Temple and Schur bounds for V₆ as a triangle with a dangling site on each vertex

All 6 sites are V⁴⁺ (s = 1/2). H = Σ J Sᵢ·Sⱼ over 6 bonds (model values, cm⁻¹):
J = 120 on 1–4, 3–6
J = 45 on 2–5
J = 44 on 1–2
J = 40 on 1–3, 2–3
Bound E(S), the lowest energy of total spin S, and find the ground state's spin.

Bounds are rounded outwards (lower ones down, upper ones up), and the terms of Schur's sum are rounded up. Errors and differences come from the printed numbers.

With S(…) summing spins, H is H₀ = 120 S₁·S₄ + 120 S₃·S₆ + 45 S₂·S₅ plus V = 44 S₁·S₂ + 40 S₁·S₃ + 40 S₂·S₃. If S(1,4), S(3,6), S(1,3,4,6) and S(2,5) have spins a, b, c and d, H₀ has Kambe's levels ε = 60 a(a+1) + 60 b(b+1) + 22.5 d(d+1) − 213.75. Piece by piece,
  20 S(1,2,3)² ≥ 20×(1/2)×(3/2) = 15
  4 S₁·S₂ ≥ −4×(1/2)×(1/2 + 1) = −3
Pairs in several pieces get their full J: 40 + 4 = 44 on 1–2. Subtract the squares' s(s+1) terms, 60×0.75 = 45. So V ≥ 15 − 3 − 45 = −33.

By Weyl, a sector's nth level is at least its nth ε − 33; ρ is this bound for n = 2. Its first Kambe state has ⟨H⟩ = η ≥ E, where each bond of V adds J × projection factors × the dot product of the groups it joins. V's squared elements w to other states follow from 6j symbols, and only nonzero ones are listed. Temple gives E ≥ η − Σw/(ρ − η) if η < ρ. The Schur complement gives E ≥ L if L < ρ and Σ w/(ε − 33 − L) ≤ η − L.

S = 0, 5 multiplets: (a, b, c, d) = (0, 0, 0, 0) at ε = −213.75, (0, 1, 1, 1) at −48.75, (1, 0, 1, 1) at −48.75, (1, 1, 0, 0) at 26.25, …
  η = −213.75 + 0 + 0 + 0 = −213.75, and ρ = −81.75.
  To (0, 1, 1, 1) at −48.75: w = 40²×3/16 = 300
  To (1, 0, 1, 1) at −48.75: w = 44²×3/16 = 363
  To (1, 1, 0, 0) at 26.25: w = 40²×3/16 = 300
  Temple: E ≥ −213.75 − 963/132 ≥ −221.05.
  Schur: L = −219.96 works, as 300/138.21 + 363/138.21 + 300/213.21 ≤ 2.171 + 2.627 + 1.408 = 6.206 ≤ 6.21.

S = 1, 9 multiplets: (a, b, c, d) = (0, 0, 0, 1) at ε = −168.75, (0, 1, 1, 0) at −93.75, (1, 0, 1, 0) at −93.75, (0, 1, 1, 1) at −48.75, …
  η = −168.75 + 0 + 0 + 0 = −168.75, and ρ = −126.75.
  To (0, 1, 1, 0) at −93.75: w = 40²×1/16 = 100
  To (1, 0, 1, 0) at −93.75: w = 44²×1/16 = 121
  To (0, 1, 1, 1) at −48.75: w = 40²×1/8 = 200
  To (1, 0, 1, 1) at −48.75: w = 44²×1/8 = 242
  To (1, 1, 0, 1) at 71.25: w = 40²×3/16 = 300
  Temple: E ≥ −168.75 − 963/42 ≥ −191.68.
  Schur: L = −178.92 works, as 100/52.17 + 121/52.17 + 200/97.17 + 242/97.17 + 300/217.17 ≤ 1.917 + 2.32 + 2.059 + 2.491 + 1.382 = 10.169 ≤ 10.17.

Diagonalization certifies −218.9156 ≤ E(0) ≤ −218.9155. Errors from that upper end, relative to η − E ≈ −213.75 + 218.9155 = 5.1655, with Schur and Ritz keeping the lowest Kambe states exactly:
  Weyl: ≥ −246.75 (539%)
  Temple: ≥ −221.05 (41%)
  1 state: ≥ −219.96 (20%), ≤ −213.75 (100%)
  3 states: ≥ −218.976 (1.2%), ≤ −217.94 (19%)
  4 states: ≥ −218.9156 (<0.01%), ≤ −218.9155 (<0.01%)
With the true second level, about −79.8, in place of ρ, Temple's formula would give −213.75 − 963/133.95 ≈ −220.94, an error of 39%.

For other spins Weyl gives E(2) ≥ −81.75 from (0, 1, 1, 1), E(3) ≥ 38.25 from (1, 1, 2, 1). So S = 0 is lowest, by between −178.92 + 218.9155 = 39.9955 and −168.75 + 218.9156 = 50.1656 cm⁻¹.